A sum of squares for five Pauli strings on three qubits

Each site has a spin ½ with Pauli matrices X, Y, Z, and a string is a product of these. Enclose the lowest eigenvalue E₀ of
  (a) H = −3Y₃ − 3X₁X₂ + Z₁X₂ − 4X₁Z₃ + X₁X₂Z₃
  (b) H = 2Y₃ − 3X₁X₂ + 3Z₁X₂ + 3X₁Z₃ − 3X₁X₂Z₃
  (c) H = −Y₃ + X₁X₂ + 4Z₁X₂ + 2X₁Z₃ + X₁X₂Z₃

Bounds are rounded outwards (lower ones down, upper ones up). Unless stated otherwise, percentages come from the rounded numbers as printed.

(a) Giving each term its own lowest eigenvalue, E₀ ≥ −12. The aim is to write the energy as a constant plus squares A†A, whose means cannot be negative. In A†A, two strings with real coefficients leave a cross term only if they commute, and a relative factor i reverses that. Take
  A₁ = 1 + 6X₁X₂Z₃ − 4X₂ + 3iX₁X₂X₃
    A₁†A₁ = 62 + 12X₁X₂Z₃ − 8X₂ − 48X₁Z₃ − 36Y₃
  A₂ = 1 + 3Z₁X₂ − 3iY₁
    A₂†A₂ = 19 + 6Z₁X₂ − 18X₁X₂
Let W = A₁†A₁ + 2A₂†A₂, and compare it with the energy term by term:
operator | coefficient in W | in 12H
Y₃ | −36 | −36
X₁X₂ | 2·(−18) = −36 | −36
Z₁X₂ | 2·6 = 12 | 12
X₁Z₃ | −48 | −48
X₁X₂Z₃ | 12 | 12
X₂ | −8 | 0
1 | 62 + 2·19 = 100 | 0
So 12H = W − 100 + 8X₂. As ⟨W⟩ ≥ 0 and no string's mean exceeds 1 in size, E₀ ≥ (−100 − 8)/12 = −9.

For an upper bound, take these blocks side by side (unnormalized, with Z = 1 on ↑):
  −2i|↑↑⟩ + 6|↑↓⟩ + i|↓↑⟩ − 5|↓↓⟩ on sites 1 and 3, with ⟨X₁⟩ = −32/33, ⟨Z₁⟩ = 7/33, ⟨Y₃⟩ = 17/33, ⟨X₁Z₃⟩ = 28/33
  |↑⟩ − |↓⟩ on site 2, with ⟨X₂⟩ = −1
A term's mean is the product of its parts' means in the blocks. This gives ⟨H⟩ = −3·(17/33) − 3·(−32/33)·(−1) + (7/33)·(−1) − 4·(28/33) + (28/33)·(−1) = −98/11 ≤ −8.9090.

Hence −9 ≤ E₀ ≤ −8.9090, a gap of 1.0% of the trial energy's depth below the spectrum's mean (at 0). Numerically (uncertified) E₀ ≈ −8.9161, so the lower bound has 92% of the slack. Of the unrounded lower bound's slack in the ground state, in shares rounded to add up, the squares in turn hold 35%, 65%, and the leftover terms 0%.

(b) Term by term, E₀ ≥ −14. Take
  A₁ = 3 + 4Z₁X₂ + 2X₁Z₃ − 3iY₁
    A₁†A₁ = 38 + 24Z₁X₂ + 12X₁Z₃ − 24X₁X₂ + 12Z₁Z₃
  A₂ = 6 − 10X₁X₂Z₃ − 3X₂ − 3iY₁X₂ + 4iX₁X₂X₃
    A₂†A₂ = 170 − 120X₁X₂Z₃ − 36X₂ + 60X₁Z₃ − 60Z₁Z₃ + 80Y₃
Let W = 5A₁†A₁ + A₂†A₂:
operator | in W | in 40H
Y₃ | 80 | 80
X₁X₂ | 5·(−24) = −120 | −120
Z₁X₂ | 5·24 = 120 | 120
X₁Z₃ | 5·12 + 60 = 120 | 120
X₁X₂Z₃ | −120 | −120
Z₁Z₃ | 5·12 − 60 = 0 | 0
X₂ | −36 | 0
1 | 5·38 + 170 = 360 | 0
So 40H = W − 360 + 36X₂. Thus E₀ ≥ (−360 − 36)/40 = −99/10 = −9.9.

For an upper bound, take these blocks side by side:
  3|↑↑⟩ − i|↑↓⟩ − 2|↓↑⟩ on sites 1 and 3, with ⟨X₁⟩ = ⟨X₁Z₃⟩ = −6/7, ⟨Z₁⟩ = 3/7, ⟨Y₃⟩ = −3/7
  |↑⟩ − |↓⟩ on site 2, with ⟨X₂⟩ = −1
This gives ⟨H⟩ = 2·(−3/7) − 3·(−6/7)·(−1) + 3·(3/7)·(−1) + 3·(−6/7) − 3·(−6/7)·(−1) = −69/7 ≤ −9.8571.

Hence −9.9 ≤ E₀ ≤ −9.8571, a gap of 0.44% of the trial energy's depth below the spectrum's mean (at 0). Numerically E₀ ≈ −9.8894, so the upper bound has 75% of the slack. The squares hold 71%, 29%, and the leftover terms 0%.

(c) Term by term, E₀ ≥ −9. Take
  A₁ = 4X₁ − Z₁ + Z₃ − 4iY₁X₂ + X₂Z₃
    A₁†A₁ = 35 + 8X₁Z₃ + 32Z₁X₂ + 8X₁X₂Z₃ − 2Z₁Z₃ + 8X₁X₂ − 2Z₁X₂Z₃ + 2X₂
  A₂ = 6X₁X₂Z₃ + 4X₂ − iY₁ − iY₁X₂ + 4iX₁X₂X₃
    A₂†A₂ = 70 + 48X₁Z₃ + 12Z₁X₂Z₃ + 12Z₁Z₃ − 48Y₃ + 2X₂
Let W = 6A₁†A₁ + A₂†A₂:
operator | in W | in 48H
Y₃ | −48 | −48
X₁X₂ | 6·8 = 48 | 48
Z₁X₂ | 6·32 = 192 | 192
X₁Z₃ | 6·8 + 48 = 96 | 96
X₁X₂Z₃ | 6·8 = 48 | 48
Z₁Z₃ | 6·(−2) + 12 = 0 | 0
Z₁X₂Z₃ | 6·(−2) + 12 = 0 | 0
X₂ | 6·2 + 2 = 14 | 0
1 | 6·35 + 70 = 280 | 0
So 48H = W − 280 − 14X₂. Thus E₀ ≥ (−280 − 14)/48 = −49/8 = −6.125.

For an upper bound, take the state:
  2|↑↑↑⟩ + 2|↑↓↑⟩ − 5|↓↑↑⟩ − 3i|↓↑↓⟩ − 5|↓↓↑⟩ − 3i|↓↓↓⟩ on sites 1, 2 and 3, with ⟨Y₃⟩ = 15/19, ⟨X₁X₂⟩ = ⟨X₁Z₃⟩ = ⟨X₁X₂Z₃⟩ = −10/19, ⟨Z₁X₂⟩ = −15/19
This gives ⟨H⟩ = −15/19 − 10/19 + 4·(−15/19) + 2·(−10/19) − 10/19 = −115/19 ≤ −6.0526.

Hence −6.125 ≤ E₀ ≤ −6.0526, a gap of 1.2% of the trial energy's depth below the spectrum's mean (at 0). Numerically E₀ ≈ −6.0990, so the upper bound has 64% of the slack. The squares hold 69%, 31%, and the leftover terms 0%.